A sum of squares for free fermions on two squares that share a corner

The c are fermion operators, and n = c†c. There are N particles. Enclose the lowest eigenvalue E₀ of
  (a) H = 2n₁ + 2n₇ − (c†₁c₂ + c†₁c₃ + c†₂c₄ + c†₃c₄ + c†₄c₅ + c†₄c₆ + c†₅c₇ + c†₆c₇ + h.c.); N = 2
  (b) H = −n₁ + 3n₄ − n₇ − (c†₁c₂ + c†₁c₃ + c†₂c₄ + c†₃c₄ + c†₄c₅ + c†₄c₆ + c†₅c₇ + c†₆c₇ + h.c.); N = 5

Bounds are rounded outwards (lower ones down, upper ones up). Unless stated otherwise, percentages come from the rounded numbers as printed.

(a) The aim is to write the energy as a constant plus squares A†A, whose means cannot be negative. H is unchanged by complex conjugation and the site permutations (1 7)(2 5 3 6) and (2 3). Average the ground state over the group that these generate, and write ≃ between operators that then have equal means. Then H ≃ 4n₁ − 8c†₁c₂ − 8c†₂c₄. Take
  A₁ = c₂ + 2c₄ − 5c₅ − 7c₆ + 18c₇
    A₁†A₁ = n₂ + 4n₄ + 25n₅ + 49n₆ + 324n₇ + (2c†₂c₄ − 5c†₂c₅ − 7c†₂c₆ + 18c†₂c₇ − 10c†₄c₅ − 14c†₄c₆ + 36c†₄c₇ + 35c†₅c₆ − 90c†₅c₇ − 126c†₆c₇ + h.c.) ≃ 324n₁ + 75n₂ + 4n₄ − 432c†₁c₂ + 72c†₁c₄ + 36c†₁c₅ + 70c†₂c₃ − 44c†₂c₄ − 24c†₂c₅
  A₂ = c₂ + c₃ − 2c₄ + 2c₅
    A₂†A₂ = n₂ + n₃ + 4n₄ + 4n₅ + (c†₂c₃ − 2c†₂c₄ + 2c†₂c₅ − 2c†₃c₄ + 2c†₃c₅ − 4c†₄c₅ + h.c.) ≃ 6n₂ + 4n₄ + 2c†₂c₃ − 16c†₂c₄ + 8c†₂c₅
  A₃ = 2c†₂ + 2c†₃ + 7c†₄ + 7c†₅ + 7c†₆ + 5c†₇
    A₃†A₃ = 180 − 4n₂ − 4n₃ − 49n₄ − 49n₅ − 49n₆ − 25n₇ − (4c†₂c₃ + 14c†₂c₄ + 14c†₂c₅ + 14c†₂c₆ + 10c†₂c₇ + 14c†₃c₄ + 14c†₃c₅ + 14c†₃c₆ + 10c†₃c₇ + 49c†₄c₅ + 49c†₄c₆ + 35c†₄c₇ + 49c†₅c₆ + 35c†₅c₇ + 35c†₆c₇ + h.c.) ≃ 180 − 25n₁ − 106n₂ − 49n₄ − 140c†₁c₂ − 70c†₁c₄ − 40c†₁c₅ − 106c†₂c₃ − 252c†₂c₄ − 112c†₂c₅
  (Σn − 2) ≃ −2 + 2n₁ + 4n₂ + n₄, whose mean is 0
Let W = A₁†A₁ + 17A₂†A₂ + A₃†A₃ − 18(Σn − 2), and compare it with the energy term by term:
operator | coefficient in W | in 72H
c†₁c₂ | −432 − 140 = −572 | −576
c†₂c₄ | −44 + 17·(−16) − 252 = −568 | −576
n₁ | 324 − 25 − 18·2 = 263 | 288
n₂ | 75 + 17·6 − 106 − 18·4 = −1 | 0
c†₂c₅ | −24 + 17·8 − 112 = 0 | 0
c†₁c₅ | 36 − 40 = −4 | 0
n₄ | 4 + 17·4 − 49 − 18 = 5 | 0
c†₁c₄ | 72 − 70 = 2 | 0
c†₂c₃ | 70 + 17·2 − 106 = −2 | 0
1 | 180 − 18·(−2) = 216 | 0
So 72H ≃ W − 216 + 25n₁ + n₂ − 5n₄ − 4c†₁c₂ − 2c†₁c₄ + 4c†₁c₅ + 2c†₂c₃ − 8c†₂c₄. As ⟨W⟩ ≥ 0 and products of n's have means in [0, 1] and the other terms in [−½, ½], E₀ ≥ (−216 − 5 − 2 − 1 − 2 − 1 − 4)/72 = −77/24 ≥ −3.2084.

For an upper bound, fill the orthogonal orbitals (−1, −1, −1, 2, 3, 4, 2) and (0, 1, 1, 1, 0, 0, 0). Then γᵢⱼ = ⟨c†ᵢcⱼ⟩ is the sum of vᵢvⱼ/|v|² over the orbitals v, so γ₁₁ = γ₁₂ = γ₁₃ = 1/36, γ₂₂ = γ₃₃ = 13/36, γ₄₄ = γ₆₆ = 4/9, γ₅₅ = 1/4, γ₇₇ = 1/9, γ₂₄ = γ₃₄ = 5/18, γ₄₅ = γ₅₇ = 1/6, γ₄₆ = γ₆₇ = 2/9. This gives −4·(1/36) − 4·(5/18) − 4·(1/6) − 4·(2/9) = −25/9 from the hopping and 2·(1/36) + 2·(1/9) = 5/18 from the site terms. So ⟨H⟩ = −5/2 = −2.5.

Hence −3.2084 ≤ E₀ ≤ −2.5, a gap of 26% of the energy that the trial state gains by hopping (2.778). Numerically (uncertified) E₀ ≈ −2.9812, so the upper bound has 68% of the slack. Of the unrounded lower bound's slack in the ground state, in shares rounded to add up, the squares in turn hold 1%, 3%, 10%, and the leftover terms 86%.

(b) Average as before. Then H ≃ −2n₁ + 3n₄ − 8c†₁c₂ − 8c†₂c₄. Take
  A₁ = 4c₄ − 2c₅ − 2c₆ + c₇
    A₁†A₁ = 16n₄ + 4n₅ + 4n₆ + n₇ − (8c†₄c₅ + 8c†₄c₆ − 4c†₄c₇ − 4c†₅c₆ + 2c†₅c₇ + 2c†₆c₇ + h.c.) ≃ n₁ + 8n₂ + 16n₄ − 8c†₁c₂ + 8c†₁c₄ + 8c†₂c₃ − 32c†₂c₄
  A₂ = 3c†₁ + 3c†₂ + c†₃ + c†₄
    A₂†A₂ = 20 − 9n₁ − 9n₂ − n₃ − n₄ − (9c†₁c₂ + 3c†₁c₃ + 3c†₁c₄ + 3c†₂c₃ + 3c†₂c₄ + c†₃c₄ + h.c.) ≃ 20 − 9n₁ − 10n₂ − n₄ − 24c†₁c₂ − 6c†₁c₄ − 6c†₂c₃ − 8c†₂c₄
  (Σn − 5) ≃ −5 + 2n₁ + 4n₂ + n₄, whose mean is 0
Let W = 3A₁†A₁ + 4A₂†A₂ + 4(Σn − 5):
operator | in W | in 16H
c†₁c₂ | 3·(−8) + 4·(−24) = −120 | −128
c†₂c₄ | 3·(−32) + 4·(−8) = −128 | −128
n₁ | 3 + 4·(−9) + 4·2 = −25 | −32
n₄ | 3·16 + 4·(−1) + 4 = 48 | 48
c†₁c₄ | 3·8 + 4·(−6) = 0 | 0
n₂ | 3·8 + 4·(−10) + 4·4 = 0 | 0
c†₂c₃ | 3·8 + 4·(−6) = 0 | 0
1 | 4·20 + 4·(−5) = 60 | 0
So 16H ≃ W − 60 − 7n₁ − 8c†₁c₂. Thus E₀ ≥ (−60 − 7 − 4)/16 = −71/16 = −4.4375.

For an upper bound, fill the orthogonal orbitals (0, −1, 1, 0, −1, 1, 0), (1, 0, 1, 0, 0, −1, −1), (−1, −2, 1, 0, 2, −1, 1), (0, 1, 1, 1, 1, 1, 0) and (1, 0, 0, 0, 0, 0, 1). Then γ₁₁ = γ₇₇ = 5/6, γ₂₂ = γ₃₃ = γ₅₅ = γ₆₆ = 47/60, γ₄₄ = γ₂₄ = γ₃₄ = γ₄₅ = γ₄₆ = 1/5, γ₁₂ = γ₁₃ = γ₅₇ = γ₆₇ = 1/6. This gives −8·(1/6) − 8·(1/5) = −44/15 from the hopping and −2·(5/6) + 3·(1/5) = −16/15 from the site terms. So ⟨H⟩ = −4.

Hence −4.4375 ≤ E₀ ≤ −4, a gap of 15% of the energy that the trial state gains by hopping (2.933). Numerically E₀ ≈ −4.0839, so the lower bound has 81% of the slack. The squares hold 19%, 15%, and the leftover terms 66%.